Ising network of six spins with a mode that stretches three bonds

With Pauli matrices X, Y, Z, and no cut-off on the quanta, whose energy is the unit,
H = h + a†a + gV(a + a†), g = 0.4,
h = X₁ + X₂ + X₃ + X₄ + X₅ + X₆ − 0.25(Z₁Z₂ + Z₁Z₆ + Z₂Z₃ + Z₂Z₅ + Z₂Z₆ + Z₃Z₄ + Z₃Z₅ + Z₃Z₆ + Z₄Z₅ + Z₄Z₆ + Z₅Z₆),
V = Z₁Z₆ + Z₂Z₅ + Z₃Z₄.
Enclose the lowest energy E.

Bounds are rounded outwards (lower ones down, upper ones up). Gaps come from the printed numbers.

h has the lowest level −6.241. With |A|² = A†A, dropping |a + gV|² leaves h − 0.16V² ≥ −6.841, where
V² = 3 + 2(Z₁Z₂Z₅Z₆ + Z₁Z₃Z₄Z₆ + Z₂Z₃Z₄Z₅).
The bound ignores the commutators
C = [h, V] = −2i(Y₁Z₆ + Z₁Y₆ + Y₂Z₅ + Z₂Y₅ + Y₃Z₄ + Z₃Y₄),
D = [V, C] = −4(X₁ + X₂ + X₃ + X₄ + X₅ + X₆),
C†C = 24 + 8(X₁X₆ + X₂X₅ + X₃X₄) + 8(Y₁Y₂Z₅Z₆ + Y₁Z₂Y₅Z₆ + Z₁Y₂Z₅Y₆ + Z₁Z₂Y₅Y₆ + Y₁Y₃Z₄Z₆ + Y₁Z₃Y₄Z₆ + Z₁Y₃Z₄Y₆ + Z₁Z₃Y₄Y₆ + Y₂Y₃Z₄Z₅ + Y₂Z₃Y₄Z₅ + Z₂Y₃Z₄Y₅ + Z₂Z₃Y₄Y₅).

Eigenstates have ⟨[H, Va]⟩ = ⟨(C − V)a − gV²⟩ = 0. Adding cg times this and its adjoint turns the square into |a + g(1 − c)V − gcC|², and leaves h − g²[(1 + c²)V² − c(1 − c)D + c²C†C]. Its lowest level, a lower bound on E for any c, is at least −6.695 at c = 0.05, −6.601 at 0.1, −6.560 at 0.15, −6.573 at 0.2 and −6.646 at 0.25 (near the best of eleven values tried, 20 ms in all). For c = 0.15 the operator is
h − 0.1636V² + 0.0204D − 0.0036C†C = −0.5772 + 0.9184(X₁ + X₂ + X₃ + X₄ + X₅ + X₆) − 0.25(Z₁Z₂ + Z₁Z₆ + Z₂Z₃ + Z₂Z₅ + Z₂Z₆ + Z₃Z₄ + Z₃Z₅ + Z₃Z₆ + Z₄Z₅ + Z₄Z₆ + Z₅Z₆) − 0.0288(X₁X₆ + X₂X₅ + X₃X₄) − 0.0288(Y₁Y₂Z₅Z₆ + Y₁Z₂Y₅Z₆ + Z₁Y₂Z₅Y₆ + Z₁Z₂Y₅Y₆ + Y₁Y₃Z₄Z₆ + Y₁Z₃Y₄Z₆ + Z₁Y₃Z₄Y₆ + Z₁Z₃Y₄Y₆ + Y₂Y₃Z₄Z₅ + Y₂Z₃Y₄Z₅ + Z₂Y₃Z₄Y₅ + Z₂Z₃Y₄Y₅) − 0.3272(Z₁Z₂Z₅Z₆ + Z₁Z₃Z₄Z₆ + Z₂Z₃Z₄Z₅).

The adiabatic bound works with the coordinate q = (a + a†)/2 instead. The zero-point energy of an oscillator of frequency κ gives a†a ≥ (1 − κ²)q² − (1 − κ)/2, and what is left can be minimized at each q. The lowest level of h + 0.8qV is concave in q, so it lies above its chords, and its slope is at most 2.4 in size. At q = −1.4, −1.2, …, 1.4 it is at least −7.836, −7.514, −7.217, −6.949, −6.714, −6.516, −6.358, −6.241, −6.169, −6.141, −6.156, −6.213, −6.311, −6.446, −6.616. With κ = 0.45 the worst piece is −6.009 + 1.175q + 0.7975q² − 0.275, at q ≈ −0.737, so E ≥ −6.717. A finer and wider grid gives −6.714 at κ = 0.45, and a coherent state at q = −0.5 gives E ≤ −6.359.

Ritz gives −6.401 with 1 quantum, −6.448 with 2, −6.46669 with 4 and −6.4676218 with 8. From below, E ≥ x if every 64×64 pivot Fₙ = h + n − x − (n + 1)g²VFₙ₊₁⁻¹V is positive, where a completed square shows Fₙ ≥ n/2 for large n. With that and Ritz at 19 quanta, E is in [−6.4676223, −6.4676222] (0.1 s). Relative to the shift from h's level (≈ 0.227) the gaps are 164% (square), 41% (commutator) and 109% (adiabatic).

uncertified means | h | V² | D | C†C
lowest level at c = 0 | −6.17 | 4.18 | 21.48 | 37.28
at c = 0.15 | −6.15 | 4.28 | 20.85 | 38.28
Ritz state, with ⟨a†a⟩ ≈ 0.25 | −6.06 | 4.19 | 20.49 | 43.14

As g varies, with the lower bounds on the left:
g | square | commutator (c) | adiabatic (κ) | E | coherent state
0.1 | −6.275 | −6.257 (0.15) | −6.311 (0.92) | [−6.252, −6.251] | −6.244
0.2 | −6.379 | −6.307 (0.15) | −6.404 (0.8) | [−6.285, −6.284] | −6.257
0.3 | −6.562 | −6.400 (0.15) | −6.529 (0.65) | [−6.349, −6.348] | −6.286
0.4 | −6.841 | −6.560 (0.15) | −6.714 (0.45) | [−6.468, −6.467] | −6.359
0.6 | −7.807 | −7.362 (0.15) | −7.629 (0.1) | [−7.233, −7.232] | −7.155
0.8 | −9.619 | −9.313 (0.1) | −9.695 (0.05) | [−9.232, −9.231] | −9.205